The monomer–dimer gas on the medial martini lattice with two types of bond

The infinite medial martini lattice has sites A to F in each cell (r₁,r₂). With a bare letter meaning cell 0, the bonds of type 1 are the translates of A–B, A–C, A–E(1,−1), A–F(0,−1), B–E, C–F, D–E, D–F and E–F(−1,0); those of type 2 are the translates of B–C, B–D and C–D. Dimers cover bonds, no two sharing a site, with activity 2z on type 1 and z on type 2, where z = 1. Bound the pressure p = lim (ln Z)/N per site.

Bounds are rounded outwards (lower ones down, upper ones up). Gaps and percentages come from the printed numbers.

By Heilmann–Lieb the matching polynomial's roots are real, with squares x ≤ 4×6 = 24, as a path continues along bonds of total weight at most 6. So p is the mean of g(x) = ½ ln(1 + x), whose derivatives alternate in sign. By Godsil, ⟨xᵏ⟩ counts closed walks of length 2k on the tree of self-avoiding paths, each outward step weighted by its activity over z.

From A, E or F, the paths of 1, 2, … steps weigh 8, 40, 176, 840, 3904, and the closed walks of 2, 4, … steps 8, 8² + 2×2×4 + 2×2×6 = 104, 8³ + 2×8×40 + 2×2×4² + 2×2×6² + 176 = 1536, then 24080 and 391120.
From B, C or D, the paths of 1, 2, … steps weigh 6, 34, 168, 752, 3392, and the closed walks of 2, 4, … steps 6, 6² + 2×2×6 + 2×5 = 70, 6³ + 2×6×34 + 2×2×6² + 2×5² + 168 = 986, then 15142 and 243834.
With five rings of 3 bonds per cell, of total weight 21, the mean first departs from that on the tree of all non-reversing paths at k = 3: 1282 − 6×21/6 = 1261.

For k = 0, 1, …, the moments mₖ = ⟨xᵏ⟩ begin 1, 7, 87, 1261, 19611, 317477, 5275339, 89292133. The means of (24 − x)xᵏ begin 17, 81, 827, 10653, 153187, 2344109.

A Gauss, Radau or Lobatto rule replaces the spectrum by a few weighted nodes with the same moments up to order K, fixing none, one or both ends of x's range as nodes. The others are the roots of a polynomial that is orthogonal under the weight which vanishes at those ends. The rule integrates a Hermite interpolant of g, whose remainder has one sign, so rules with a node at 0 give lower bounds and the others upper bounds.
K = 1: Lobatto gives (17/24) g(0) + (7/24) g(24), so p ≥ 0.469.
   Gauss gives g(7), so p ≤ 1.040.
K = 2: Radau gives (38/87) g(0) + (49/87) g(87/7), so p ≥ 0.731.
   Radau gives (289/327) g(81/17) + (38/327) g(24) ≈ 0.7741 + 0.1870, so p ≤ 0.962.
K = 3: Lobatto gives 0.3778 g(0) + 0.5753 g(827/81) + 0.04693 g(24) ≈ 0 + 0.6952 + 0.0755, so p ≥ 0.770.
   Gauss, from the roots of 19x² − 326x + 629, gives 0.6241 g(2.216) + 0.37594 g(14.942) ≈ 0.3645 + 0.5205, so p ≤ 0.885.
K = 4: Radau, from the roots of 629x² − 13785x + 58018, gives 0.2800 g(0) + 0.4443 g(5.682) + 0.2757 g(16.23) ≈ 0 + 0.422 + 0.392, so p ≥ 0.814.
   Radau, from the roots of 3749x² − 57057x + 89482, gives 0.56896 g(1.775) + 0.41257 g(13.44) + 0.018471 g(24) ≈ 0.290 + 0.551 + 0.030, so p ≤ 0.871.
K = 5: Lobatto, from the roots of 44741x² − 899529x + 3299810, gives 0.2555 g(0) + 0.4244 g(4.828) + 0.3131 g(15.28) + 0.007006 g(24) ≈ 0 + 0.374 + 0.437 + 0.011, so p ≥ 0.822.
   Gauss, from the roots of 8123x³ − 216023x² + 1401278x − 1258048, gives 0.4496 g(1.066) + 0.3353 g(8.566) + 0.2151 g(16.96) ≈ 0.163 + 0.379 + 0.311, so p ≤ 0.853.
K = 6: Radau, from the roots of 19657x³ − 621553x² + 5556142x − 12157064, gives 0.2099 g(0) + 0.3573 g(3.245) + 0.26230 g(10.915) + 0.1705 g(17.46) ≈ 0 + 0.2583 + 0.3250 + 0.2486, so p ≥ 0.831.
   Radau, from the roots of 1264733x³ − 31278929x² + 182328866x − 139656736, gives 0.41678 g(0.8998) + 0.33099 g(7.526) + 0.24947 g(16.31) + 0.0027562 g(24) ≈ 0.134 + 0.355 + 0.356 + 0.004, so p ≤ 0.849.

Gaps are relative to the last row's midpoint, p ≈ 0.839, and some odd K are skipped.
K | p ≥ | p ≤ | gap/p
6 | 0.831 | 0.849 | 2.1%
7 | 0.8338 | 0.8431 | 1.1%
8 | 0.8367 | 0.8420 | 0.63%
10 | 0.8382 | 0.8400 | 0.21%
12 | 0.83874 | 0.83934 | 0.072%
13 | 0.83880 | 0.83916 | 0.043%
These rules and 13 exact moments took 0.2 s. The Mayer series begins 7/2 − 87/4 + 1261/6 − 19611/8 ≈ −2259, with growing terms. Over a range of z, K = 8 gives:
z | p ≥ | p ≤
1/4 | 0.42222 | 0.42234
1/2 | 0.61231 | 0.61332
1 | 0.8367 | 0.8420
2 | 1.086 | 1.105
4 | 1.353 | 1.395
10 | 1.720 | 1.812

The covered share of the sites is ρ = ⟨zx/(1 + zx)⟩. Its derivatives in x alternate too, and the rules without the top node are Padé approximants. These are the first few.
ρ ≤ 7z/(1 + 7z) = 0.8750
ρ ≥ 49z/(7 + 87z) ≥ 0.5212
ρ ≤ (133z + 629z²)/(19 + 326z + 629z²) ≤ 0.7824
ρ ≥ (4403z + 41772z²)/(629 + 13785z + 58018z²) ≥ 0.6374
ρ ≤ (56861z + 805460z² + 1258048z³)/(8123 + 216023z + 1401278z² + 1258048z³) ≤ 0.7354
K = 13 gives 0.6972 ≤ ρ ≤ 0.6995. The Bethe approximation, which ignores rings, gives p ≈ 0.8456, and that lies 0.77% of p above the upper bound.